The spinless Salpeter equation for a particle of mass 0.5 in a sum of two powers

In the continuum in three dimensions (ħ = c = 1), H = √(p² + 0.25) + V(r), with V = r² − 0.2/√r. Bound the lowest level E for ℓ = 0, 1 and 3. Gaps are relative to the kinetic energy, without the rest mass.

Bounds are rounded outwards (lower ones down, upper ones up). Gaps and other percentages come from the printed numbers.

Two local substitutes for the root give lower bounds. One is Herbst's inequality, which in the sector ℓ is |p| ≥ C/r with C = 2Γ(ℓ/2 + 1)²/Γ(ℓ/2 + ½)². It's applied after √(p² + 0.25) ≥ s|p| + 0.5√(1 − s²) for any s in [0, 1]. The other uses that the square root is operator monotone: for any φ(r), 0.25 + p² ≥ M = 0.25 + φ′ + (2ℓ + 2)φ/r − φ², so H ≥ V + √M if M ≥ 0. From above, the root lies below each tangent (0.25 + p² + μ²)/(2μ), which gives a Schrödinger operator, and Ritz's method can take it exactly in momentum space. All bounds are proved in interval arithmetic. Brackets show the gap to the best bound on the other side.

For ℓ = 0, where the kinetic energy is about 1.22 (uncertified):
- With C = 2/π and s = 0.9, V + 0.9C/r ≥ 1.054, with its minimum at r ≈ 0.63, and the mass adds about 0.218, so E ≥ 1.27 (75%).
- φ = 3/(2 + r) gives M = 0.25 + 6/(r(2 + r)) − 12/(2 + r)² and E ≥ 1.58 (50%), tightest at r ≈ 0.72.
- φ = 3.8/(2 + r) − 15r e^(−5r) gives M = 0.25 + 7.6/(r(2 + r)) − 18.24/(2 + r)² − 45e^(−5r) + 75r e^(−5r) + 114r e^(−5r)/(2 + r) − 225r²e^(−10r) and E ≥ 1.86 (27%), tightest at r ≈ 0.88.
- The best φ solves a Klein–Gordon problem: a validated node count shows 0.25 + p² ≥ max(2.01 − V, 0)², so E ≥ 2.01 (14%).
- The nonrelativistic tangent μ = 0.5 adds 0.5 to the level of p² + V, at most 2.795, so E ≤ 3.30 (106%).
- The tangent μ = 1.8 adds about 0.969 to the level of p²/3.6 + V, at most 1.340, so E ≤ 2.31 (25%).
- The radial function e^(−2r) has ⟨V⟩ = 3/4 − 3√π/20 ≈ 0.484 and ⟨p²⟩ = 4, so Jensen's inequality would put its kinetic term below 2.062. Its momentum density, ∝ p²/(p² + 4)⁴, gives about 1.793, so E ≤ 2.28 (22%).
- Polynomials of 4, 6 and 8 terms times e^(−4r) give E ≤ 2.1855, 2.1849 and 2.1849 (1.9 s).
So 2.01 ≤ E ≤ 2.1849, a gap of 14%. The last Ritz step gained under 0.1% of that.

For ℓ = 1, where the kinetic energy is about 1.86 (uncertified):
- With C = π/2 and s = 0.97, V + 0.97C/r ≥ 2.292, with its minimum at r ≈ 0.89, and the mass adds about 0.122, so E ≥ 2.41 (43%).
- φ = 2.3e^(−0.2r) gives M = 0.25 + 9.2e^(−0.2r)/r − 0.46e^(−0.2r) − 5.29e^(−0.4r) and E ≥ 2.76 (24%), tightest at r ≈ 0.96.
- φ = 2.3e^(−0.2r) − 22r e^(−5r) gives M = 0.25 + 9.2e^(−0.2r)/r − 0.46e^(−0.2r) − 5.29e^(−0.4r) − 110e^(−5r) + 110r e^(−5r) + 101.2r e^(−5.2r) − 484r²e^(−10r) and E ≥ 2.89 (17%), tightest at r ≈ 1.0.
- The best φ gives E ≥ 3.113 (5.3%).
- The nonrelativistic tangent μ = 0.5 adds 0.5 to the level of p² + V, at most 4.8294, so E ≤ 5.330 (119%).
- The tangent μ = 2.4 adds about 1.2521 to the level of p²/4.8 + V, at most 2.0742, so E ≤ 3.327 (12%).
- The radial function r e^(−2.6r) has ⟨V⟩ ≈ 0.8884 and ⟨p²⟩ = 6.76, so Jensen's inequality would put its kinetic term below 2.6477. Its momentum density, ∝ p⁴/(p² + 6.76)⁶, gives about 2.4174, so E ≤ 3.306 (10%).
- Polynomials of 4, 6 and 8 terms times r e^(−5r) give E ≤ 3.21207, 3.21182 and 3.21168 (2.1 s).
So 3.113 ≤ E ≤ 3.21168, a gap of 5.3%. The last Ritz step gained 0.14% of that.

For ℓ = 3, where the kinetic energy is about 2.95 (uncertified):
- With C = 9π/8 and s = 0.99, V + 0.99C/r ≥ 4.173, with its minimum at r ≈ 1.2, and the mass adds about 0.071, so E ≥ 4.24 (23%).
- φ = 4e^(−0.2r) gives M = 0.25 + 32e^(−0.2r)/r − 0.8e^(−0.2r) − 16e^(−0.4r) and E ≥ 4.52 (13%), tightest at r ≈ 1.2.
- φ = 4.2e^(−0.2r) − 4e^(−2r) gives M = 0.25 + 33.6e^(−0.2r)/r − 0.84e^(−0.2r) − 17.64e^(−0.4r) − 32e^(−2r)/r + 8e^(−2r) + 33.6e^(−2.2r) − 16e^(−4r) and E ≥ 4.61 (10%), tightest at r ≈ 1.2.
- The best φ gives E ≥ 4.868 (1.3%).
- The nonrelativistic tangent μ = 0.5 adds 0.5 to the level of p² + V, at most 8.8575, so E ≤ 9.358 (152%).
- The tangent μ = 3.5 adds about 1.7857 to the level of p²/7 + V, at most 3.2197, so E ≤ 5.006 (4.7%).
- The radial function r³ e^(−3.7r) has ⟨V⟩ ≈ 1.4542 and ⟨p²⟩ = 13.69, so Jensen's inequality would put its kinetic term below 3.7337. Its momentum density, ∝ p⁸/(p² + 13.69)¹⁰, gives about 3.5400, so E ≤ 4.995 (4.3%).
- Polynomials of 4, 6 and 8 terms times r³ e^(−6r) give E ≤ 4.90808, 4.90678 and 4.90663 (1.5 s).
So 4.868 ≤ E ≤ 4.90663, a gap of 1.3%. The last Ritz step gained 0.39% of that.

The step from ℓ = 0 to ℓ = 1 is therefore between 0.92 and 1.21.